Classical Heisenberg spins on the fluorite lattice, with J₁, J₃ and J₃′

The infinite fluorite lattice has sites (0,0,0) of type A and (1,1,−1), (1,1,1) of type B, repeated with periods (2,2,0), (2,0,2) and (0,2,2), with metric R² = x² + y² + z². Each site has a classical unit vector S in three dimensions, and H = Σ J Sᵢ·Sⱼ, counting each pair once, with couplings labelled by symmetry class.

class | R² | example | pairs per site
1 | 3 | (0,0,0) to (1,1,1), A–B | 8/3
3 | 8 | (−1,−1,1) to (1,1,1), B–B | 4
3′ | 8 | (0,0,0) to (2,2,0), A–A | 2

Bound the ground-state energy per site, E₀, for (J₁, J₃, J₃′) = (6, 1, 3), (−3, −1, 1), (8, 3, −1) and (3, 1, 3).

Decimal bounds are rounded outwards (lower ones down, upper ones up). Gaps come from the printed bounds.

The Luttinger–Tisza method relaxes |S| = 1 on every site to ⟨|S|²⟩ = 1 on average. The energy is then a quadratic form in Fourier modes, so E₀ ≥ min λ(k), where λ is the lowest eigenvalue of Λ = ½ Σ J e^(ik·r), summed over the separations r from one sublattice to another. Here k·r = ux + vy + wz, and the sublattices are those of (0,0,0), (1,1,1) and (1,1,−1). The nonzero upper entries are
Λ₁₁ = 2J₃′(cos 2u cos 2v + cos 2u cos 2w + cos 2v cos 2w)
Λ₁₂ = 2J₁(cos u cos v cos w − i sin u sin v sin w)
Λ₁₃ = 2J₁(cos u cos v cos w + i sin u sin v sin w)
Λ₂₂ = Λ₃₃ = 2J₃(cos 2u cos 2v + cos 2u cos 2w + cos 2v cos 2w)

Symmetric points of the zone, with some exact eigenvalues, are:
k₁ = (0°, 0°, 0°): 6J₃, and two more
k₂ = (90°, 0°, 0°): −2J₃′, −2J₃ (×2)
k₃ = (90°, 45°, 0°): −2J₃′, −2J₃ (×2)
k₄ = (45°, 45°, 45°): 0, and two more

For (6, 1, 3), in terms of each class's mean C = ⟨Sᵢ·Sⱼ⟩, the energy per site is E = 16C₁ + 4C₃ + 6C₃′ ≥ −26. A squared sum of the spins a, b, c, … of a cluster is never negative, and averaging it over the cluster's symmetry images constrains these means. Brackets give the classes of its pairs. Elaborate squares can do better than simple ones, but are listed only where they match the best bound from λ.
On the tetrahedron a (1,1,−1), b (0,0,0), c (1,−1,1), d (−1,1,1) [ab, bc, bd in class 1; ac, ad, cd in 3], L₁ = ⟨|a + 2b + c + d|²⟩ = 7 + 12C₁ + 6C₃ ≥ 0.
On the centred tetrahedron a (0,0,0), b (2,2,0), c (1,1,1), d (2,0,2), e (0,2,2) [ac, bc, cd, ce in 1; ab, ad, ae, bd, be, de in 3′], ⟨|a + b + 2c + d + e|²⟩ = 8 + 16C₁ + 12C₃′, so L₂ = 2 + 4C₁ + 3C₃′ ≥ 0. So E + 26/3 = (2/3)L₁ + 2L₂ ≥ 0.
In floating point, λ = −6, −6, −6, −8.4853 at the symmetric points. The least found is −8.5045, at k = (51.9°, 22.6°, 22.2°). A grid of N steps along each reciprocal period misses at most B(2π/N)²/8, where B sums bounds on Λ's second derivatives in those phases. With B = 81/2, the grids N = 8, 64 (refined only where needed, in interval arithmetic) have the least λ = −8.5043, −8.5045, and so prove E₀ ≥ −11.7, −8.554, in 2 s. The eigenvector there would need |S|² = (1.446, 0.777, 0.777) on the sublattices.
Lyons and Kaplan fix ⟨|S|²⟩ on each type of site, so a shift of Λ’s diagonal that sums to zero costs unit spins nothing. Adding 181/50 on A and −181/100 on B lifts the least λ to −8.1333, at k = (37.5°, 37.2°, 22.7°). With B = 81/2, the grid N = 64 has the least λ = −8.1333, and so proves E₀ ≥ −8.183, in 2 s.
Coplanar spins at azimuth k·r + φ on the site at r (one φ for each sublattice), with k = (0°, 0°, 53.1°), φ = (0°, 180°, 180°), all at polar angle 90° (as whenever none is given), have C = (−0.60042, 0.14734, 0.14734) and E ≤ −8.1333. So −8.183 ≤ E₀ ≤ −8.1333. Relative to the size of the upper bound, the gaps were 220% (bonds), 6.6% (squares), 5.2% (Luttinger–Tisza) and 0.61% (Lyons–Kaplan, all from the grid and rounding).

For (−3, −1, 1), E = −8C₁ − 4C₃ + 2C₃′ ≥ −14.
On (0,0,0), (2,2,0), (1,1,1) [ac, bc in 1; ab in 3′], ⟨|a + b − 2c|²⟩ = 6 − 8C₁ + 2C₃′, so L₃ = 3 − 4C₁ + C₃′ ≥ 0. So E + 10 = 2L₃ + 4(1 − C₃) ≥ 0.
Here λ = −10.3923, −2, −2, −4.2426 at the symmetric points. The least found is −10.3923, at k₁. That is weaker than the bound so far. The eigenvector at (0°, 0°, 0°) would need |S|² = (0.634, 1.183, 1.183) on the sublattices.
Adding −4 on A and 2 on B lifts the least λ to −10, at k₁.
Collinear spins with k = (0°, 0°, 0°), φ = (0°, 0°, 0°) have C = (1, 1, 1) and E = −10. So E₀ = −10. The gaps were 40% (bonds) and 0 (squares).

For (8, 3, −1), E = (64/3)C₁ + 12C₃ − 2C₃′ ≥ −106/3.
On the centred tetrahedron a (−1,−1,−1), b (1,1,−1), c (0,0,0), d (1,−1,1), e (−1,1,1) [ac, bc, cd, ce in 1; ab, ad, ae, bd, be, de in 3], ⟨|a + b + 2c + d + e|²⟩ = 8 + 16C₁ + 12C₃, so L₄ = 2 + 4C₁ + 3C₃ ≥ 0. So E + 14 = (4/3)L₁ + (4/3)L₄ + 2(1 − C₃′) ≥ 0.
Here λ = −19.6125, −6, −6, −11.3137 at the symmetric points. The least found is −19.6125, at k₁. That is weaker than the bound so far. The eigenvector at (0°, 0°, 0°) would need |S|² = (2.20, 0.40, 0.40) on the sublattices.
Adding 128/9 on A and −64/9 on B lifts the least λ to −118/9, at k₁, k₂ and k₃. With B = 36, the grid N = 256 has the least λ = −118/9, and so proves E₀ ≥ −13.1139, in 5 s.
Coplanar spins with k = (180°, 0°, −36.9°), φ = (0°, 0°, 0°) have C = (−0.799685, 0.519327, 0.519327) and E ≤ −11.8666. Coplanar spins with k = (0°, 90°, 0°), φ = (0°, 180°, 0°) and polar angles (0°, 131.8°, 131.8°) have C = (−0.6665325, 0.2590207, 1) and E ≤ −13.1111. So −13.1139 ≤ E₀ ≤ −13.1111. The gaps were 169% (bonds), 6.8% (squares) and 0.021% (Lyons–Kaplan, all from the grid and rounding).

For (3, 1, 3), E = 8C₁ + 4C₃ + 6C₃′ ≥ −18.
On the sites of L₄, L₅ = ⟨|a + b + c + d + e|²⟩ = 5 + 8C₁ + 12C₃ ≥ 0.
On the sites of L₂, L₆ = ⟨|a + b + c + d + e|²⟩ = 5 + 8C₁ + 12C₃′ ≥ 0. So E + 14/3 = (2/3)L₂ + (1/3)L₅ + (1/3)L₆ ≥ 0.
Here λ = 1.6077, −6, −6, −4.2426 at the symmetric points. The least found is −6, at k₂ and k₃. That is weaker than the bound so far. The eigenvector at (90°, 30°, 0°) would need |S|² = (3, 0, 0) on the sublattices.
Adding 32/11 on A and −16/11 on B lifts the least λ to −4.5333, at k = (60.4°, 60°, 13.9°). With B = 135/4, the grid N = 64 has the least λ = −4.5333, and so proves E₀ ≥ −4.574, in 2 s.
Coplanar spins with k = (0°, 0°, 72.5°), φ = (0°, 180°, 180°) have C = (−0.30071, −0.21277, −0.21277) and E ≤ −4.5333. So −4.574 ≤ E₀ ≤ −4.5333. The gaps were 297% (bonds), 2.9% (squares) and 0.90% (Lyons–Kaplan, all from the grid and rounding).